Torsional levels of 2-hydroxyfuran

Let φ be the O–C–O–H dihedral angle of 2-hydroxyfuran (SMILES Oc1ccco1). In cm⁻¹, on 2π-periodic functions,

H = −F d²/dφ² + V, F = 21.4, V = 297 − 166 cos φ − 186 cos 2φ + 50 cos 3φ + 5 cos 4φ.

V was fitted to MP2/def2-TZVP energies along a relaxed scan (rms error 2 cm⁻¹), and F to the inverse reduced moment of inertia; the rounded numbers define H. Let E₀ < E₁ < … be the levels whose states are even in φ. Bound the ground level E₀ and the spacings above it, and find what they prove about the shape of 2-hydroxyfuran. All claims are about this model, not about experiment.

Bounds, including derived ones, the tabulated min U and any figure marked "at least", are rounded outwards (lower ones down, upper ones up). Percentages come from the printed numbers.

Between 0° and 180°, V peaks at 108° (540.8). The well at 0° has V = 0.00 and V″ = 380.00, so its harmonic quantum is √(2·21.4·380.00) = 127.53 and its harmonic ground level 63.77. The well at 180° has V = 232.00 and V″ = 948.00, so its harmonic quantum is √(2·21.4·948.00) = 201.43 and its harmonic ground level 332.72.

For any S(φ), Barta's inequality with exp S gives E₀ ≥ min U, where U = V − 21.4(S″ + S′²). A cosine series S makes U a polynomial in cos φ, whose minimum is checked by Sturm's theorem.

S = 3.1 cos φ gives U ≈ 194.17 − 99.66 cos φ − 83.17 cos 2φ + 50.00 cos 3φ + 5.00 cos 4φ, with the minima 62.40 at 23° and 166 at 180°.

S = 4.45 cos φ − 0.326 cos 2φ gives a U with the minima 66.47 at 21° and 66.92 at 128°.

S = 4.30115 cos φ − 0.18129 cos 2φ − 0.04535 cos 3φ gives a U with the minima 67.7769 at 16°, 67.7780 at 50° and 133 at 180°.

cosines in S | best min U found | distance to the upper bound 67.804338, relative to the zero-point energy 67.8 | time
1 | 62.3 | 8.1% | 70 ms
2 | 66.4 | 2.1% | 100 ms
3 | 67.776 | 0.042% | 200 ms
4 | 67.7994 | 0.0073% | 200 ms
6 | 67.804286 | 7.7×10⁻⁵% | 400 ms

Excited levels need another argument. Keep cos mφ for m ≤ M. Within the omitted waves H ≥ 21.4m², and only the first 4 of them couple back, so a finite matrix bounds every level from below. That floor passes E₁ only from m ≈ √(323.7/21.4) = 3.9. The upper ends are Ritz values, and the results after this table use M = 12.

M | E₀ | E₁ | time
4 | [67.68, 67.98] | [318.3, 324.9] | 6 ms
6 | [67.80425, 67.80479] | [323.656, 323.698] | 8 ms
8 | [67.804335, 67.804350] | [323.66934, 323.66957] | 8 ms
10 | [67.804337, 67.804338] | [323.669389, 323.669391] | 8 ms
12 | [67.804337, 67.804338] | [323.669389, 323.669390] | 10 ms

In this table Barta's bound with 4 cosines is passed at M = 6. The lowest harmonic level, 63.77, is too low by at least 4.0.

With E₁ in [323.669389, 323.669390], the spacing E₁ − E₀ is 255.86 to 255.87. The same truncation works in the other sector, where the bounds are subtracted before rounding. Among sin mφ, the lowest level is 139.03 to 139.04 above E₀. E₀ is about 473.0 below the lowest peak, at 108°.

Which levels belong to the well at 180°? A Ritz vector's residual, over the certified distance to the neighbouring levels, bounds the error in any probability (Davis–Kahan), here by 0.0002. The weights from 108° to 180°, with its symmetric images, are:

level | energy | weight
E₀ | [67.804337, 67.804338] | ≤ 0.001
E₁ | [323.669389, 323.669390] | [0.991, 0.992]

So E₁ is the first of these levels to lie mostly in that range, and it is below the well's rim, 540.8. That conformer of 2-hydroxyfuran is 255.86 to 255.87 cm⁻¹ above the ground level. Against the well at 0°, the minima alone would say 232.00, and the harmonic levels 268.95.

Gaps and ratios use the printed bounds unless stated. Intermediate decimals and uncertified values are each rounded from full precision.